Exactly solvable pieces for the mixed-spin (1, 1/2) Heisenberg model on the two-sublattice diamond lattice

Spins 1 (A sites) and 1/2 (B sites) sit on the infinite diamond lattice. Its 3D cell has two sites (A, B), and B(1,0,0) is B shifted by (1,0,0) cells. Each cell's four bonds are equivalent, with J = 1: A–B, A–B(1,0,0), A–B(0,1,0), A–B(0,0,−1).
H = Σ J Sᵢ·Sⱼ counts each bond once, with ħ = 1. Bound the ground-state energy per site, e.

Decimal bounds are rounded outwards (lower ones down, upper ones up). Gaps and percentages come from the printed numbers.

Let c be the mean of ⟨S·S⟩ over the bonds. There are 2 bonds per site, so e = 2c. An operator inequality on a small piece, averaged over its symmetry copies, constrains c in any state. Minimizing e under such constraints gives a lower bound. A piece's sites are numbered as listed, and a sum of spins shares its letter with its quantum number.

Single bonds allow −1 ≤ c ≤ 1/2 for spins 1/2 and 1, so e ≥ −2, with the optimum c = −1.

Stars.
(a) On the four-arm star {B, A, A(−1,0,0), A(0,−1,0), A(0,0,1)}, K = S₂+S₃+S₄+S₅ and T = S₁+K give S₁·K = (1/2)T(T+1) − (1/2)K(K+1) − 3/8, with minimum −5/2 at (K, T) = (4, 7/2) (next −2 at (3, 5/2), then −3/2 at (2, 3/2)). Its four bonds give 4c ≥ −5/2, which the last optimum's −4 violates.
By (a), e = (1/2)(4c) ≥ −5/4, now at c = −5/8.

Trial states give upper bounds.
Put B down and A up in every cell. Then 4 of 4 bonds are antiparallel, so c = −1/2 and e ≤ −1.
On each antiparallel bond, with i up and j down, now apply exp(−2iθ SˣᵢSʸⱼ), and write s = sin θ, u = cos θ. These gates commute, and a partner of spin S shortens a site's mean spin by u^(2S). Summing 2S over a site's partners gives m = 4 (A) and 8 (B). With g = uᵐ⁻¹, a gated bond's ⟨S·S⟩ is multiplied by gᵢgⱼ + s(gᵢ + gⱼ):
  c = −(1/2)u¹⁰ − (1/2)su³ − (1/2)su⁷
At s = 0.18, c ≈ −0.5899 and e ≤ −1.1798.

Each row keeps the pieces above it, except in the last column. Gaps run from the exact fractions above to the −1.1798 of the gated state, relative to its magnitude.
pieces added | inequalities kept for these pieces (the strongest for each left side) | e ≥ | gap | e ≥ from these and single bonds
single bonds | 2 | −2.0000 | 70% | −2.0000
stars | 1 | −1.2500 | 6.0% | −1.2500

So −1.2500 ≤ e ≤ −1.1798.